Ground state of 3 logarithmic charges on the interval (−1, 1) beside 3 fixed charges

3 classical unit charges move on the interval (−1, 1), with the pair energy −ln|x − x′|. Each also has the energy U(x) = −ln|x + 1| − (3/2) ln|x| − 2 ln|x − 1|, from a charge 1 fixed at −1, a charge 3/2 fixed at 0 and a charge 2 fixed at 1. Find the lowest energy E₀, and how many charges lie on each side of 0.

Bounds, including the cost of any other n, are rounded outwards (lower ones down, upper ones up). Gaps come from the printed bounds.

With the order fixed, and the number n of charges left of 0, every term is convex, so the energy lies above its tangent plane and a stationary point is that sector's minimum. Following Stieltjes, let y = Π(x − x_i). The force on x_i from the other mobile charges is y″/(2y′), and must equal U′ = −1/(x + 1) − (3/2)/x − 2/(x − 1). So (x³ − x)y″ + (9x² + 2x − 3)y′ vanishes at all 3 zeros of y, and is a multiple of y. The leading power fixes the factor as 33x + λ, with λ still free.

Moving 33xy to the left leaves a tridiagonal eigenvalue problem for λ:
1 ↦ −33x
x ↦ −24x² + 2x − 3
x² ↦ −13x³ + 4x² − 8x
x³ ↦ 6x³ − 15x²
The leading minors of λ minus this matrix, by the three-term recursion, are
λ
λ² − 2λ − 99
λ³ − 6λ² − 283λ + 396
λ⁴ − 12λ³ − 442λ² + 2484λ + 16929

The last has 4 real roots. Each gives a y with a different n, as isolating its zeros in interval arithmetic shows, so every sector is covered. Σx and E use the unrounded zeros.
λ | Σx | zeros | n | E, at least
−17.753 | −1.827 | −0.883, −0.632, −0.312 | 3 | 6.4349
−4.181 | −0.783 | −0.848, −0.519, 0.584 | 2 | 4.538097
9.234 | 0.249 | −0.783, 0.345, 0.687 | 1 | 5.8148
24.7 | 1.438 | 0.208, 0.479, 0.752 | 0 | 10.5176
Each sector attains its E, so 4.538097 ≤ E₀ ≤ 4.538098, with n = 2. Any other n costs at least 1.2 more. For n = 2, y ≈ x³ + 0.7831x² − 0.3580x − 0.2569.

Cluster bounds, for comparison. Averaging over all subsets of m charges, E is 6/(m(m − 1)) times the mean energy of a subset in the weaker field tU, with t = (m − 1)/2. The same equation gives a subset's minimum. The last column is the gap per pair, relative to the unit coupling.
m | t | best positions | minimum | factor | lower bound | gap
2 | 1/2 | −0.779, 0.576 | 1.10656 | 3 | 3.319 | 41%